A moment hierarchy for spins 3/2 on a polyhedron of 12 triangles and 3 quadrilaterals

All 11 sites have spin s = 3/2. H = Σ J Sᵢ·Sⱼ over 24 bonds:
J = 1 on the path 1–2–…–11, 1–4, 1–6, 2–4, 2–7, 2–9, 3–11, 4–6, 4–11, 5–11, 6–10, 7–9, 7–10, 8–10, 9–11
It has 4,194,304 states and 6 site symmetries. Enclose its ground-state energy E₀.

Bounds are rounded outwards (lower ones down, upper ones up). Gaps and percentages come from the printed bounds.

Luttinger–Tisza. As a matrix, J + diag(μ) ⪰ 0 for μ = 2.01 on {1,3,5}, 3.83 on {2,6,11}, 1.51 on {4}, 1.31 on {7,9,10} and 2.72 on {8}. Then H + ½Σ μSᵢ² is a sum of squares, and E₀ ≥ −½Σ μ s(s+1) = −½(3×2.01×3.75 + 3×3.83×3.75 + 1.51×3.75 + 3×1.31×3.75 + 2.72×3.75) ≥ −48.150. With s² instead, unentangled states have ⟨H⟩ ≥ −28.890.

Or split H into solvable pieces and their symmetry images, and add up the minima. S(A) sums the spins on the sites A:
  0.5 S₂·S(1,3,7,9) ≥ −0.5×(3/2)×(6 + 1) = −5.25; likewise S₆·S(1,5,7,10) and S₁₁·S(3,5,9,10)
  0.25 S(1,2,4)² ≥ 0.25×(1/2)×(3/2) = 0.1875; likewise S(1,4,6)², S(2,3,4)², S(3,4,11)², S(4,5,6)² and S(4,5,11)²
  0.25 S(2,7,9)² ≥ 0.25×(1/2)×(3/2) = 0.1875; likewise S(6,7,10)² and S(9,10,11)²
  0.25 S(7,8,9)² ≥ 0.25×(1/2)×(3/2) = 0.1875; likewise S(7,8,10)² and S(8,9,10)²
Pairs in several pieces get their full J: 2×0.5 = 1 on 1–2, 1–4, 2–4, 2–7, 7–8, 7–9 (and pairs equivalent by symmetry). Subtract the squares' s(s+1) terms, 9×3.75 = 33.75. So E₀ ≥ −3×5.25 + 6×0.1875 + 3×0.1875 + 3×0.1875 − 33.75 = −47.25. Luttinger–Tisza's optimum would make 0.5 S₂·S(1,3,7,9) ≈ −6.7, below its minimum.

From above, couple spins of sizes a and b to c (a ⊗ b → c), step by step. In a coupled state Sᵢ acts as gᵢS(A) (projection theorem), with g = 1 at first. Joining A to B adds the energy K times the product S(A)·S(B), where K = Σ J gᵢgⱼ over the bonds between them:
  Align S(1,3,5) to 9/2: g = 1/3.
  Align S(6,8,11) to 9/2: g = 1/3.
  Align S(7,9) to 3: g = 1/2, inner bonds 1×2.25 = 2.25.
  S(1,3,5) with S₄, 9/2 ⊗ 3/2 → 4: product (20 − 24.75 − 3.75)/2 = −4.25, K = 3×1×(1/3) = 1, energy −4.25; g scales by (24.75 − 4.25)/20 = 41/40 and −1/40.
  S(1,3,4,5) with S(7,9), 4 ⊗ 3 → 7: product (56 − 20 − 12)/2 = 12, K = 0, energy 0; g scales by (20 + 12)/56 = 4/7 and 3/7.
  S(6,8,11) with S₁₀, 9/2 ⊗ 3/2 → 3: product (12 − 24.75 − 3.75)/2 = −8.25, K = 3×1×(1/3) = 1, energy −8.25; g scales by (24.75 − 8.25)/12 = 11/8 and −3/8.
  S₂ with S(6,8,10,11), 3/2 ⊗ 3 → 9/2: product (24.75 − 3.75 − 12)/2 = 4.5, K = 0, energy 0; g scales by (3.75 + 4.5)/24.75 = 1/3 and 2/3.
  S(1,3,4,5,7,9) with S(2,6,8,10,11), 7 ⊗ 9/2 → 5/2: product (8.75 − 56 − 24.75)/2 = −36, K = 617/945, energy −2468/105.
So E₀ ≤ 2.25 − 4.25 − 8.25 − 2468/105 < −33.754, with S = 5/2.

Matrix-product states of spin 3/2 keeping 10, 30, 100 and 300 multiplets (2 s) certify E₀ ≤ −35.011, −35.363, −35.403 and −35.403. From below, minimize ⟨H⟩ over moments that obey ⟨O†O⟩ ≥ 0 for O in a growing span of operators, and two commutator conditions that any ground state meets. Quadratics are Sᵢ·Sⱼ, Sᵢ×Sⱼ and the symmetric traceless tensors SᵢᵃSⱼᵇ (also with i = j). Gaps are relative to the best trial energy, −35.403:
  the identity and the 11 spins, which is Luttinger–Tisza with the best μ (16 moments, <0.1 s): E₀ ≥ −47.968, gap 35%
  + quadratics on the 24 bonds (181 moments, <0.1 s): E₀ ≥ −36.764, gap 3.8%
  + quadratics on 51 pairs within distance 2 (323 moments, 0.1 s): E₀ ≥ −36.063, gap 1.9%
  + quadratics on all 55 pairs (329 moments, 0.1 s): E₀ ≥ −36.012, gap 1.7%
  + ⟨[H, Sᵢ·Sⱼ×Sₖ]⟩ = 0 (329 moments, 0.1 s): E₀ ≥ −35.970, gap 1.6%
  + ⟨[O†, [H, O]]⟩ ≥ 0 (329 moments, 0.6 s): E₀ ≥ −35.913, gap 1.4%
  + Sᵢ(Sⱼ·Sₖ) and Sᵢ·Sⱼ×Sₖ on connected sites (2803 moments, 7 s): E₀ ≥ −35.624, gap 0.62%
So −3.2386 ≤ E₀/11 ≤ −3.2184. Entanglement gains at least −28.89 + 35.403 = 6.513, and the enclosure's width, 0.221, is 3.4% of that.

The quadratics gain 11.956 in reaching −36.012. That bound falls to −37.417 (12% of the gain lost) without Sᵢ·Sⱼ, falls to −43.552 (63% of the gain lost) without Sᵢ×Sⱼ and falls to −36.019 (under 1% of the gain lost) without the tensors.

Uncertified mean ⟨Sᵢ·Sⱼ⟩ in the last relaxation (trial state in brackets), for 30 of the 55 pairs:
  distance 1: −2.20 (−2.24) on 6 pairs like 1–2, −1.55 (−1.47) on 3 pairs like 1–4, −0.11 (−0.16) on 3 pairs like 2–4, −2.29 (−2.10) on 6 pairs like 2–7, −2.28 (−2.09) on 3 pairs like 7–8, 1.04 (0.58) on 3 pairs like 7–9
  distance 2: 2.13 (2.12) on 3 pairs like 1–3
  distance 3: −1.80 (−1.84) on 3 pairs like 1–8
The pieces' gap of 33% arises as the trial state's unrounded correlations give 0.5 S₂·S(1,3,7,9) ≈ −4.34 against −5.25, 0.25 S(1,2,4)² ≈ 0.88 against 0.1875, 0.25 S(2,7,9)² ≈ 1.01 against 0.1875 and 0.25 S(7,8,9)² ≈ 1.02 against 0.1875.

With ⟨H⟩ at most the trial energy, quadratics and commutators certify that in any ground state ⟨Sᵢ·Sⱼ⟩, averaged over the 3 pairs like 7–9, is in [−0.19, 2.08], which leaves its sign open. Likewise 0.8 ≤ S(S+1) ≤ 11.9, so the total spin is between 3/2 and 5/2.